Which solvable potential comes closest to the exponential well in five dimensions?

In the continuum in five dimensions, H = −∇² + V(r) (ħ = 1, mass ½), with V(r) = −400e^(−r). With n radial nodes, bound the levels (n = 0, ℓ = 1), (n = 1, ℓ = 0), (n = 1, ℓ = 1) and (n = 2, ℓ = 0) by pointwise comparison with solvable potentials. Errors, in brackets, are relative to the binding energy.

Bounds are rounded outwards (lower ones down, upper ones up). Errors and the gap come from the printed numbers.

Let U be V plus the centrifugal term. If U − W ≥ c everywhere, min–max puts each level above c plus W's level, and U − W ≤ c puts it below. Each c is proved in interval arithmetic, for rounded parameters. Only some of the forms tried are listed. On each side the last is the best, leaving aside any that barely improves on a simpler one. Errors are measured from the middle of the node count's interval.

For n = 0, ℓ = 1, U = −400e^(−r) + 6/r², and a validated node count gives −201.188 < E < −201.187.
- The Coulomb form, W = s(s − 1)/r² − b/r, has the level −b²/(2n + 2s)². With s = 3 and b = 44: W = 6/r² − 44/r and U − W ≥ −158.2, tightest at r ≈ 0.41. Adding −(44/6)² ≈ −53.8 gives E ≥ −212 (5.4%).
- The Pöschl–Teller form, W = α²s(s − 1)/sinh²(αr) − α²b(b + 1) sech²(αr), has the level −α²(b − s − 2n)² if b > s + 2n. With α = 1.6, s = 2.79 and b = 8.16: W = 12.784896/sinh²(1.6r) − 191.348736 sech²(1.6r) and U − W ≥ −127.92, tightest at r ≈ 0.55. Adding −(1.6·5.37)² ≈ −73.822 gives E ≥ −201.75 (0.28%).
- From below, the search found no gain from moving s away from 3 in the Coulomb form.
- The oscillator form, W = s(s − 1)/r² + b²r², has the level b(4n + 2s + 1). With s = 3 and b = 16.5: W = 6/r² + 272.25r² and U − W ≤ −310.11, tightest at r ≈ 0.46. Adding 16.5·7 ≈ 115.50 gives E ≤ −194.6 (3.3%).
- Pöschl–Teller, with α = 1.1, s = 3 and b = 15.8: W = 7.26/sinh²(1.1r) − 321.1824 sech²(1.1r) and U − W ≤ 1.02, tightest at r ≈ 0.45. Adding −(1.1·12.8)² ≈ −198.25 gives E ≤ −197.2 (2.0%).
- The trigonometric Rosen–Morse form, W = s(s − 1)α²/sin²(αr) − bα cot(αr), has the level −b²/(2n + 2s)² + α²(n + s)² inside a wall at π/α. With α = 2, s = 3.89 and b = 54.1: W = 44.9684/sin²(2r) − 108.2 cot(2r) and U − W ≤ −212.48, tightest at r ≈ 0.29 and 0.56. Adding 7.78² − (54.1/7.78)² ≈ 12.174 gives E ≤ −200.30 (0.44%).
- From above, the search found no gain from moving s away from 3 in the oscillator form.
The gap is 0.72%. This is how far the two best curves lie from U:
r | 0.21 | 0.31 | 0.44 | 0.59 | 0.76
probability inside r | 2% | 15% | 50% | 84% | 98%
Pöschl–Teller, below | 1.94 | 0.11 | 0.24 | 0.07 | 2.67
trigonometric Rosen–Morse, above | 3.87 | 0.10 | 0.40 | 0.04 | 3.78

For n = 1, ℓ = 0, U = −400e^(−r) + 2/r², and a validated node count gives −179.76 < E < −179.75.
- Coulomb, with s = 2 and b = 44.3: W = 2/r² − 44.3/r and U − W ≥ −157.5, tightest at r ≈ 0.41. Adding −(44.3/6)² ≈ −54.51 gives E ≥ −213 (18%).
- Pöschl–Teller, with α = 1.6, s = 1.84 and b = 8.63: W = 3.956736/sinh²(1.6r) − 212.753664 sech²(1.6r) and U − W ≥ −122.75, tightest at r ≈ 0.18 and 0.67. Adding −(1.6·4.79)² ≈ −58.74 gives E ≥ −181.5 (0.97%).
- Oscillator, with s = 2 and b = 14.3: W = 2/r² + 204.49r² and U − W ≤ −292.6, tightest at r ≈ 0.56. Adding 14.3·9 ≈ 128.7 gives E ≤ −163 (9.3%).
- Pöschl–Teller, with α = 1, s = 2 and b = 17.1: W = 2/sinh²(r) − 309.51 sech²(r) and U − W ≤ 1.83, tightest at r ≈ 0.55. Adding −(1·13.1)² ≈ −171.61 gives E ≤ −169.7 (5.6%).
- Trigonometric Rosen–Morse, with α = 2.1, s = 2.87 and b = 44.8: W = 23.668029/sin²(2.1r) − 94.08 cot(2.1r) and U − W ≤ −208.93, tightest at r ≈ 0.19 and 0.69. Adding 8.127² − (44.8/7.74)² ≈ 32.55 gives E ≤ −176.3 (1.9%).

For n = 1, ℓ = 1, U = −400e^(−r) + 6/r², and a validated node count gives −152.80 < E < −152.79.
- Coulomb, with s = 3 and b = 63: W = 6/r² − 63/r and U − W ≥ −116.7, tightest at r ≈ 0.51. Adding −(63/8)² ≈ −62.0 gives E ≥ −179 (17%).
- Pöschl–Teller, with α = 1.3, s = 2.7 and b = 10.9: W = 7.7571/sinh²(1.3r) − 219.2099 sech²(1.3r) and U − W ≥ −89.27, tightest at r ≈ 0.28. Adding −(1.3·6.2)² ≈ −64.96 gives E ≥ −154.3 (0.98%).
- Oscillator, with s = 3 and b = 12.4: W = 6/r² + 153.76r² and U − W ≤ −273.7, tightest at r ≈ 0.67. Adding 12.4·11 ≈ 136.4 gives E ≤ −137 (10%).
- Pöschl–Teller, with α = 0.95, s = 3 and b = 17.7: W = 5.415/sinh²(0.95r) − 298.718475 sech²(0.95r) and U − W ≤ 1.59, tightest at r ≈ 0.62. Adding −(0.95·12.7)² ≈ −145.56 gives E ≤ −143.9 (5.8%).
- Trigonometric Rosen–Morse, with α = 1.6, s = 4.11 and b = 68.1: W = 32.722176/sin²(1.6r) − 108.96 cot(1.6r) and U − W ≤ −173.37, tightest at r ≈ 0.27 and 0.81. Adding 8.176² − (68.1/10.22)² ≈ 22.45 gives E ≤ −150.9 (1.2%).

For n = 2, ℓ = 0, U = −400e^(−r) + 2/r², and a validated node count gives −136.00 < E < −135.99.
- Coulomb, with s = 2 and b = 62.9: W = 2/r² − 62.9/r and U − W ≥ −116.9, tightest at r ≈ 0.51. Adding −(62.9/8)² ≈ −61.8 gives E ≥ −179 (32%).
- Pöschl–Teller, with α = 1.4, s = 1.83 and b = 10.5: W = 2.977044/sinh²(1.4r) − 236.67 sech²(1.4r) and U − W ≥ −96.15, tightest at r ≈ 0.17 and 0.86. Adding −(1.4·4.67)² ≈ −42.75 gives E ≥ −138.9 (2.1%).
- Oscillator, with s = 2 and b = 11.1: W = 2/r² + 123.21r² and U − W ≤ −258.2, tightest at r ≈ 0.76. Adding 11.1·13 ≈ 144.3 gives E ≤ −113 (17%).
- Pöschl–Teller, with α = 0.89, s = 2 and b = 18.5: W = 1.5842/sinh²(0.89r) − 285.750075 sech²(0.89r) and U − W ≤ 0.2, tightest at r ≈ 0.71 and ∞. Adding −(0.89·12.5)² ≈ −123.8 gives E ≤ −123 (9.6%).
- Trigonometric Rosen–Morse, with α = 1.6, s = 3.22 and b = 61.4: W = 18.299904/sin²(1.6r) − 98.24 cot(1.6r) and U − W ≤ −165.78, tightest at r ≈ 0.21 and 0.93. Adding 8.352² − (61.4/10.44)² ≈ 35.17 gives E ≤ −130.6 (4.0%).

By these comparisons, the step from (n = 0, ℓ = 1) up to (n = 1, ℓ = 0) is between 18.8 and 25.5, which proves their order.